Classical Heisenberg spins on the pyrochlore lattice, with J₁, J₃′ and J₄

The infinite pyrochlore lattice has sites (0,0,0), (1,1,0), (1,0,1), (0,1,1), repeated with periods (2,2,0), (2,0,2) and (0,2,2), with metric R² = x² + y² + z². Each site has a classical unit vector S in three dimensions, and H = Σ J Sᵢ·Sⱼ, counting each pair once, with couplings labelled by symmetry class.

class | R² | example | pairs per site
1 | 2 | (0,0,0) to (1,1,0) | 3
3′ | 8 | (0,0,0) to (2,2,0), a site at its midpoint | 3
4 | 10 | (0,0,0) to (−3,1,0) | 6

Bound the ground-state energy per site, E₀, for (J₁, J₃′, J₄) = (6, 1, −1), (6, 1, −6), (20, 2, 5) and (5, −2, 5).

Decimal bounds are rounded outwards (lower ones down, upper ones up). The field that saturates the spins is rounded up, and gaps come from the printed bounds.

The Luttinger–Tisza method relaxes |S| = 1 on every site to ⟨|S|²⟩ = 1 on average. The energy is then a quadratic form in Fourier modes, so E₀ ≥ min λ(k), where λ is the lowest eigenvalue of Λ = ½ Σ J e^(ik·r), summed over the separations r from one sublattice to another. Here k·r = ux + vy + wz, and the sublattices are those of (0,0,0), (0,1,1), (1,0,1) and (1,1,0). The nonzero upper entries are
Λ₁₁ = J₃′(cos(2u+2v) + cos(2u+2w) + cos(2v+2w))
Λ₁₂ = J₁ cos(v+w) + J₄(cos(3v−w) + cos(v−3w))
Λ₁₃ = J₁ cos(u+w) + J₄(cos(3u−w) + cos(u−3w))
Λ₁₄ = J₁ cos(u+v) + J₄(cos(3u−v) + cos(u−3v))
Λ₂₂ = J₃′(cos(2u−2w) + cos(2u−2v) + cos(2v+2w))
Λ₂₃ = J₁ cos(u−v) + J₄(cos(3u+v) + cos(u+3v))
Λ₂₄ = J₁ cos(u−w) + J₄(cos(3u+w) + cos(u+3w))
Λ₃₃ = J₃′(cos(2u+2w) + cos(2u−2v) + cos(2v−2w))
Λ₃₄ = J₁ cos(v−w) + J₄(cos(3v+w) + cos(v+3w))
Λ₄₄ = J₃′(cos(2u+2v) + cos(2u−2w) + cos(2v−2w))

Symmetric points of the zone, with some exact eigenvalues, are:
k₁ = (0°, 0°, 0°): 3J₃′ − J₁ − 2J₄ (×3), 3J₁ + 3J₃′ + 6J₄
k₂ = (90°, 0°, 0°): −J₁ − J₃′ − 2J₄ (×2), J₁ − J₃′ + 2J₄ (×2)
k₃ = (90°, 45°, 0°): −J₁ − J₃′ (×2), J₁ − J₃′ (×2)
k₄ = (45°, 45°, 45°): −3J₃′, 2J₁ + J₃′ − 4J₄, J₃′ + 2J₄ − J₁ (×2)

For (6, 1, −1), in terms of each class's mean C = ⟨Sᵢ·Sⱼ⟩, the energy per site is E = 18C₁ + 3C₃′ − 6C₄ ≥ −27. A squared sum of the spins a, b, c, … of a cluster is never negative, and averaging it over the cluster's symmetry images constrains these means. Brackets give the classes of its pairs. Elaborate squares can do better than simple ones, but are listed only where they match the best bound from λ.
On the regular tetrahedron a (0,0,0), b (1,1,0), c (1,0,1), d (0,1,1) [all pairs in class 1], ⟨|a + b + c + d|²⟩ = 4 + 12C₁, so L₁ = 1 + 3C₁ ≥ 0.
On the 5-site cluster a (3,−1,0), b (0,0,0), c (1,1,0), d (2,2,0), e (2,0,2) [bc, cd in class 1; ae, ce in a further class 2, with R² = 6; ac, de in a further class 3, with R² = 8; bd, be in 3′; ab, ad in 4], ⟨|2b + c + d + e − a|²⟩ = 8 + 6C₁ + 8C₃′ − 6C₄, so L₂ = 4 + 3C₁ + 4C₃′ − 3C₄ ≥ 0.
On the tetrahedron a (0,0,0), b (−3,1,0), c (−3,0,1), d (0,1,1) [ad, bc in 1; ab, ac, bd, cd in 4], ⟨|a − b − c + d|²⟩ = 4 + 4C₁ − 8C₄, so L₃ = 1 + C₁ − 2C₄ ≥ 0. So E + 19/2 = (37/8)L₁ + (3/4)L₂ + (15/8)L₃ ≥ 0.
In floating point, λ = −1, −5, −7, −7 at the symmetric points. The least found is −29/4, at k = (52.2°, 52.2°, 0°). A grid of N steps along each reciprocal period misses at most B(2π/N)²/8, where B sums bounds on Λ's second derivatives in those phases. With B = 27, the grids N = 8, 64, 8192 (refined only where needed, in interval arithmetic) have the least λ = −7.1213, −7.2492, −29/4, and so prove E₀ ≥ −9.3, −7.282, −7.2501, in 8 s. The eigenvector there would need |S|² = (0, 2, 2, 0) on the sublattices.
Coplanar spins at azimuth k·r + φ on the site at r (one φ for each sublattice), with k = (0°, 121.8°, −58.2°), φ = (0°, 180°, 120.2°, 59.8°), all at polar angle 90° (as whenever none is given), have C = (−0.33314, −0.23052, 0.05424) and E ≤ −7.0135. So −7.2501 ≤ E₀ ≤ −7.0135. Relative to the size of the upper bound, the gaps were 285% (bonds), 35% (squares) and 3.4% (Luttinger–Tisza). The lower bound used only ⟨|S|²⟩ = 1, so it holds for every mode. The uniform mode has eigenvalue 15, so at magnetization M, E ≥ −7.2501 + 22.2501M², and a field h ≥ 44.51, which adds −hM, saturates the spins.

For (6, 1, −6), E = 18C₁ + 3C₃′ − 36C₄ ≥ −57.
On (3,−1,0), (0,0,0), (2,2,0) [bc in 3′; ab, ac in 4], L₄ = ⟨|b + c − a|²⟩ = 3 + 2C₃′ − 4C₄ ≥ 0. So E + 435/22 = (6/11)L₂ + (180/11)L₃ + (9/22)L₄ ≥ 0.
Here λ = −15, −7, −7, −17 at the symmetric points. The least found is −18.0535, at k = (61.8°, 0°, 0°). With B = 177/2, the grids N = 8, 64, 8192 have the least λ = −17.5457, −18.05336, −18.0535, and so prove E₀ ≥ −24.4, −18.16, −18.0536, in 5 s.
Coplanar spins with k = (61.8°, 0°, 0°), φ = (0°, 0°, 180°, 180°) have C = (0.018299, −0.035594, 0.507670) and E ≤ −18.0535. So −18.0536 ≤ E₀ ≤ −18.0535. The gaps were 216% (bonds), 9.5% (squares) and 0.00055% (Luttinger–Tisza, all from the grid and rounding).

For (20, 2, 5), E = 60C₁ + 6C₃′ + 30C₄ ≥ −96.
On the sites of L₃, ⟨|a + b + c + d|²⟩ = 4 + 4C₁ + 8C₄, so L₅ = 1 + C₁ + 2C₄ ≥ 0.
On a (3,−1,0), b (4,0,0), c (1,1,0), d (2,2,0), e (1,0,1), f (4,1,1) [ab, bf, cd, ce in 1; ae, af, de, df in 2; ac, bd in 3; ad, bc, be, cf, ef in 4], ⟨|b + c + 2e + 2f − a − d|²⟩ = 12 + 4C₁ + 20C₄ − 16C₂ − 4C₃, so 3 + C₁ + 5C₄ − 4C₂ − C₃ ≥ 0. On a (2,1,−1), b (1,2,−1), c (0,0,0), d (1,1,0), e (2,2,0), f (1,0,1), g (0,1,1) [ab, ad, ae, bd, be, cd, cf, cg, de, df, dg, fg in 1; ac, af, bc, bg, ef, eg in 2; ag, bf, ce in 3′], ⟨|a + b + c + 2d + e + f + g|²⟩ = 10 + 36C₁ + 6C₃′ + 12C₂, so 5 + 18C₁ + 3C₃′ + 6C₂ ≥ 0. On a (0,0,0), b (1,1,0), c (2,2,0), d (1,0,1), e (0,1,1), f (2,0,2), g (0,2,2) [ab, ad, ae, bc, bd, be, de, df, eg in 1; bf, bg, cd, ce, dg, ef in 2; cf, cg, fg in 3; ac, af, ag in 3′], ⟨|2a + b + c + d + e + f + g|²⟩ = 10 + 24C₁ + 12C₃′ + 12C₂ + 6C₃, so 5 + 12C₁ + 6C₃′ + 6C₂ + 3C₃ ≥ 0. Adding these three with weights 3, 1 and 1 cancels C₂ and C₃ and leaves L₆ = 19 + 33C₁ + 9C₃′ + 15C₄ ≥ 0. So E + 32 = (28/3)L₁ + 10L₅ + (2/3)L₆ ≥ 0.
Here λ = −24, −32, −22, −8 at the symmetric points. The least found is −32, at k₂.
Coplanar spins with k = (90°, 0°, 0°), φ = (0°, 180°, 180°, 0°) have C = (−1/3, −1/3, −1/3) and E = −32. So E₀ = −32. The gaps were 200% (bonds) and 0 (squares).

For (5, −2, 5), E = 15C₁ − 6C₃′ + 30C₄ ≥ −51. Better, E + 21 = 15L₅ + 6(1 − C₃′) ≥ 0.
Here λ = −21, −13, −3, −12 at the symmetric points. The least found is −21, at k₁.
Collinear spins with k = (0°, 0°, 0°), φ = (0°, 180°, 0°, 180°) have C = (−1/3, 1, −1/3) and E = −21. So E₀ = −21. The gaps were 143% (bonds) and 0 (squares).